Bottom of the lowest band, from local energies, in a tetragonal lattice with space group P4₂/mbc

A particle in the infinite continuum has H = −∇² + V, where

V = 2.5 C₁ + 2.5 C₂
C₁ = cos 2x cos z − cos 2y cos z
C₂ = sin 2x sin y − sin x sin 2y

The coordinates are the phases bᵢ·r of the cell's reciprocal basis, so ∇² = ∂x² + ∂y² + 0.75∂z², with energies in units of ħ²b₁²/2m. Reciprocal vectors G = (h, j, l) have integer entries, and |G|² = h² + j² + 0.75l². Bound the least energy E₀, which is measured from V's mean.

Bounds and percentage ranges are rounded outwards (lower limits down, upper ones up). Percentages come from the printed numbers.

Term by term V ≥ −(2.5×2 + 2.5×2) = −10, and subdividing the cell proves V ≥ v = −6.21. To improve on E₀ ≥ −6.21, write H = (∇ + ∇S)†·(∇ + ∇S) + ε, with S real and periodic. Here ε = V + ∇²S − |∇S|² is the local energy of exp(−S). The first term is nonnegative and annihilates exp(−S), so min ε ≤ E₀ ≤ max ε (Barta).

Build S from C₁ and C₂. Each symmetrized wave C below has −∇²C = tC, so its coefficient in ∇Cᵢ·∇Cⱼ is that in CᵢCⱼ times (tᵢ + tⱼ − t)/2.

wave | t | size at most
C₁ | 4.75 | 2
C₂ | 5 | 2
C₃ = cos x cos y | 2 | 1
C₄ = cos 2z | 3 | 1
C₅ = cos 2x + cos 2y | 4 | 2
C₆ = sin 2x sin y cos z + sin x sin 2y cos z | 5.75 | 2
C₇ = cos 2x cos 2y | 8 | 1
C₈ = cos 3x cos y + cos x cos 3y | 10 | 2
C₉ = cos 2x cos 2y cos 2z | 11 | 1
C₁₀ = sin 3x sin 2y cos z + sin 2x sin 3y cos z | 13.75 | 2
C₁₁ = cos 4x + cos 4y | 16 | 2
C₁₂ = sin 4x sin y cos z + sin x sin 4y cos z | 17.75 | 2
C₁₃ = cos 3x cos 3y | 18 | 1
C₁₄ = cos 4x cos 2z + cos 4y cos 2z | 19 | 2
C₁₅ = cos 4x cos 2y + cos 2x cos 4y | 20 | 2

C₁² = 1/2 + (1/2) C₄ − C₇ − C₉ + (1/4) C₁₁ + (1/4) C₁₄, so |∇C₁|² = 19/8 + (13/8) C₄ − (3/4) C₇ + (3/4) C₉ − (13/16) C₁₁ − (19/16) C₁₄
C₁C₂ = (1/2) C₆ − (1/2) C₁₀ + (1/2) C₁₂, so ∇C₁·∇C₂ = C₆ + C₁₀ − 2 C₁₂
C₂² = 1/2 − (1/2) C₃ − (1/4) C₅ + (1/2) C₈ − (1/4) C₁₁ − (1/2) C₁₃ + (1/4) C₁₅, so |∇C₂|² = 5/2 − 2 C₃ − (3/4) C₅ + (3/4) C₁₁ + 2 C₁₃ − (5/4) C₁₅

For S = s₁C₁ + s₂C₂, ε has mean −2.375 s₁² − 2.5 s₂², and its terms include C₁ times 2.5 − 4.75 s₁ and C₂ times 2.5 − 5 s₂.

The coefficients 10/19 and 0.5 would make ∇²S cancel V. Tuned for a term-by-term estimate, S = 0.28 C₁ + 0.29 C₂ gives
ε = −0.39645 + 1.17 C₁ + 1.05 C₂ + 0.1682 C₃ − 0.1274 C₄ + 0.063075 C₅ − 0.1624 C₆ + 0.0588 C₇ − 0.0588 C₉ − 0.1624 C₁₀ + 0.000625 C₁₁ + 0.3248 C₁₂ − 0.1682 C₁₃ + 0.0931 C₁₄ + 0.105125 C₁₅.
The waves add up to at most 6.845 in size, so E₀ ≥ −7.25, which is no better than v.

Tuned for the true minimum, S = 0.32 C₁ + 0.33 C₂ gives
ε = −0.51545 + 0.98 C₁ + 0.85 C₂ + 0.2178 C₃ − 0.1664 C₄ + 0.081675 C₅ − 0.2112 C₆ + 0.0768 C₇ − 0.0768 C₉ − 0.2112 C₁₀ + 0.001525 C₁₁ + 0.4224 C₁₂ − 0.2178 C₁₃ + 0.1216 C₁₄ + 0.136125 C₁₅.
At (0, π/2, π), ε ≈ −2.40, and subdivision proves −2.61 ≤ ε ≤ 2.4 everywhere.

Since min ε is concave in S, it can be maximized numerically, and then proved by subdivision. The listed waves join S in order of their terms' sizes in the last ε above. The shortfall is measured from the upper end of −1.271 ≤ E₀ ≤ −1.270, which Ritz's method and a Schur complement give in 571 fully symmetric functions (the ground state is positive, so it has that symmetry).

waves in S | rounded coefficients of C₁, C₂ | E₀ ≥ | relative shortfall | time
C₁ and C₂ | 0.32, 0.32 | −2.61 | 106% | 0.1 s
+ C₆, C₁₂ | 0.42, 0.39 | −2.21 | 74% | 0.7 s
+ C₁₀, C₁₄, C₁₅ | 0.43, 0.40 | −1.99 | 57% | 3.4 s
+ C₃, C₄, C₅, C₇, C₈, C₉, C₁₁, C₁₃ | 0.44, 0.42 | −1.57 | 24% | 0.6 s
+ 15 more from the previous row's ε | 0.49, 0.45 | −1.40 | 10% | 1.1 s

The dual of the first row minimizes the energy over densities subject only to the uncertainty relation ⟨−∇²⟩ ≥ (361/64) ⟨C₁⟩²/⟨19/8 + (13/8) C₄ − (3/4) C₇ + (3/4) C₉ − (13/16) C₁₁ − (19/16) C₁₄⟩ and those for other mixtures of C₁ and C₂. These means are uncertified:

mean of | relaxed density | ground state
C₁ | −0.90 | −0.53
C₂ | −0.61 | −0.45
−∇² | 1.2 | 1.2

Second-order perturbation theory gives −2.5²×(1/2)/4.75 − 2.5²×(1/2)/5 ≈ −1.2829, which is provably too low, by 0.93% to 1.1% of |E₀|.